Frustration among nine commuting Pauli strings on five qubits

Each site has a spin ½ with Pauli matrices X, Y, Z, and a string is a product of these. Using the relations among its commuting terms, find the lowest eigenvalue E₀ of
  (a) H = −2Y₂Y₃ − 2Y₄Y₅ − X₁X₂X₃ − 2Z₁Y₂Y₄ + 2Z₁Y₃Y₄ + 2Z₁Y₃Y₅ + X₁Z₄Z₅ + 2X₁X₄X₅ + Z₂Z₃X₄X₅
  (b) H = −3Y₂X₃ − 3Y₄Y₅ − 5Z₁X₂Z₃ − 4Z₁Z₂Y₃ − 2X₁Y₂Y₄ − 5X₁Y₂Y₅ − 5X₁X₃Y₄ + 2Y₁Z₂Z₃Y₅ − 3Z₂Y₃Z₄X₅
  (c) H = 3Y₂Y₃ + X₄Y₅ − 3X₁X₂X₃ + 2X₁Z₂Z₃ − 3Z₁Y₂X₄ − 3Z₁Y₂Y₅ − X₁Y₄Z₅ + 3Y₁Z₂X₃Y₅ − Y₁X₂Z₃Y₅
  (d) H = 2Y₂Y₃ − 2X₄Y₅ + 2Z₁X₂Z₃ + 2X₁Y₂X₄ + 2X₁Y₃X₄ + Y₁Y₂Z₄Z₅ − X₂Z₃Y₄Z₅ + Y₂Y₃X₄Y₅ − Z₂X₃Y₄Z₅

(a) Give each string the sign that H favours: g₁ = Y₂Y₃, g₂ = Y₄Y₅, g₃ = X₁X₂X₃, g₄ = Z₁Y₂Y₄, g₅ = −Z₁Y₃Y₄, g₆ = −Z₁Y₃Y₅, g₇ = −X₁Z₄Z₅, g₈ = −X₁X₄X₅, g₉ = −Z₂Z₃X₄X₅. With the projectors uₖ = (1 − gₖ)/2,
  H = −15 + 4u₁ + 4u₂ + 2u₃ + 4u₄ + 4u₅ + 4u₆ + 2u₇ + 4u₈ + 2u₉.

Where a product is −1, at least one factor is −1. Among the frustrated products are
  g₁g₄g₅ = (Z₁Y₃Y₄)(−Z₁Y₃Y₄) = −1, so u₁ + u₄ + u₅ ≥ 1
  g₂g₇g₈ = (X₁X₄X₅)(−X₁X₄X₅) = −1, so u₂ + u₇ + u₈ ≥ 1
With weights 4 and 2 they add up to 4u₁ + 2u₂ + 4u₄ + 4u₅ + 2u₇ + 2u₈ ≥ 6. No coefficient exceeds H's, so E₀ ≥ −15 + 6 = −9.

The strings g₁, g₂, g₃, g₄ and g₇ are independent, so some state has g₁ = g₇ = −1, g₂ = g₃ = g₄ = 1. In it
  g₅ = −g₁g₄ = 1
  g₆ = −g₁g₂g₄ = 1
  g₈ = −g₂g₇ = 1
  g₉ = g₁g₂g₃g₇ = 1
It pays for g₁ and g₇, and has energy −15 + 4 + 2 = −9. The bounds meet, so E₀ = −9.

(b) Let g₁ = Y₂X₃, g₂ = Y₄Y₅, g₃ = Z₁X₂Z₃, g₄ = Z₁Z₂Y₃, g₅ = X₁Y₂Y₄, g₆ = X₁Y₂Y₅, g₇ = X₁X₃Y₄, g₈ = −Y₁Z₂Z₃Y₅, g₉ = Z₂Y₃Z₄X₅. Then
  H = −32 + 6u₁ + 6u₂ + 10u₃ + 8u₄ + 4u₅ + 10u₆ + 10u₇ + 4u₈ + 6u₉.

Among the frustrated products are
  g₁g₃g₄ = (−Z₁Z₂Y₃)(Z₁Z₂Y₃) = −1, so u₁ + u₃ + u₄ ≥ 1
  g₂g₄g₇g₈ = (Z₁Z₂Y₃Y₄Y₅)(X₁X₃Y₄)(−Y₁Z₂Z₃Y₅) = (Y₁Z₂Z₃Y₅)(−Y₁Z₂Z₃Y₅) = −1, so u₂ + u₄ + u₇ + u₈ ≥ 1
With weights 6 and 2 they add up to 6u₁ + 2u₂ + 6u₃ + 8u₄ + 2u₇ + 2u₈ ≥ 8, so E₀ ≥ −32 + 8 = −24.

The strings g₁, g₂, g₃, g₅ and g₉ are independent, so some state has g₁ = g₂ = g₃ = g₅ = g₉ = 1. In it
  g₄ = −g₁g₃ = −1
  g₆ = g₂g₅ = 1
  g₇ = g₁g₅ = 1
  g₈ = g₂g₃g₅ = 1
It pays for g₄, and has energy −32 + 8 = −24. The bounds meet, so E₀ = −24.

(c) Let g₁ = −Y₂Y₃, g₂ = −X₄Y₅, g₃ = X₁X₂X₃, g₄ = −X₁Z₂Z₃, g₅ = Z₁Y₂X₄, g₆ = Z₁Y₂Y₅, g₇ = X₁Y₄Z₅, g₈ = −Y₁Z₂X₃Y₅, g₉ = Y₁X₂Z₃Y₅. Then
  H = −20 + 6u₁ + 2u₂ + 6u₃ + 4u₄ + 6u₅ + 6u₆ + 2u₇ + 6u₈ + 2u₉.

Among the frustrated products are
  g₁g₃g₄ = (X₁Z₂Z₃)(−X₁Z₂Z₃) = −1, so u₁ + u₃ + u₄ ≥ 1
  g₂g₅g₆ = (−Z₁Y₂Y₅)(Z₁Y₂Y₅) = −1, so u₂ + u₅ + u₆ ≥ 1
  g₃g₆g₈ = (Y₁Z₂X₃Y₅)(−Y₁Z₂X₃Y₅) = −1, so u₃ + u₆ + u₈ ≥ 1
With weights 2, 2 and 4 they add up to 2u₁ + 2u₂ + 6u₃ + 2u₄ + 2u₅ + 6u₆ + 4u₈ ≥ 8, so E₀ ≥ −20 + 8 = −12.

The strings g₁, g₂, g₃, g₅ and g₇ are independent, so some state has g₁ = g₅ = g₇ = 1, g₂ = g₃ = −1. In it
  g₄ = −g₁g₃ = 1
  g₆ = −g₂g₅ = 1
  g₈ = g₂g₃g₅ = 1
  g₉ = g₁g₂g₃g₅ = 1
It pays for g₂ and g₃, and has energy −20 + 2 + 6 = −12. The bounds meet, so E₀ = −12.

(d) Let g₁ = −Y₂Y₃, g₂ = X₄Y₅, g₃ = −Z₁X₂Z₃, g₄ = −X₁Y₂X₄, g₅ = −X₁Y₃X₄, g₆ = −Y₁Y₂Z₄Z₅, g₇ = X₂Z₃Y₄Z₅, g₈ = −Y₂Y₃X₄Y₅, g₉ = Z₂X₃Y₄Z₅. Then
  H = −14 + 4u₁ + 4u₂ + 4u₃ + 4u₄ + 4u₅ + 2u₆ + 2u₇ + 2u₈ + 2u₉.

Among the frustrated products are
  g₁g₄g₅ = (X₁Y₃X₄)(−X₁Y₃X₄) = −1, so u₁ + u₄ + u₅ ≥ 1
  g₁g₇g₉ = (−Z₂X₃Y₄Z₅)(Z₂X₃Y₄Z₅) = −1, so u₁ + u₇ + u₉ ≥ 1
  g₃g₄g₆g₇ = (−Y₁Z₂Z₃X₄)(−Y₁Y₂Z₄Z₅)(X₂Z₃Y₄Z₅) = (−X₂Z₃Y₄Z₅)(X₂Z₃Y₄Z₅) = −1, so u₃ + u₄ + u₆ + u₇ ≥ 1
  g₃g₅g₆g₉ = (Y₁X₂X₃X₄)(−Y₁Y₂Z₄Z₅)(Z₂X₃Y₄Z₅) = (−Z₂X₃Y₄Z₅)(Z₂X₃Y₄Z₅) = −1, so u₃ + u₅ + u₆ + u₉ ≥ 1
With weights 3, 1, 1 and 1 they add up to 4u₁ + 2u₃ + 4u₄ + 4u₅ + 2u₆ + 2u₇ + 2u₉ ≥ 6, so E₀ ≥ −14 + 6 = −8.

The strings g₁, g₂, g₃, g₄ and g₆ are independent, so some state has g₁ = g₂ = g₃ = g₄ = g₆ = 1. In it
  g₅ = −g₁g₄ = −1
  g₇ = −g₃g₄g₆ = −1
  g₈ = g₁g₂ = 1
  g₉ = g₁g₃g₄g₆ = 1
It pays for g₅ and g₇, and has energy −14 + 4 + 2 = −8. The bounds meet, so E₀ = −8.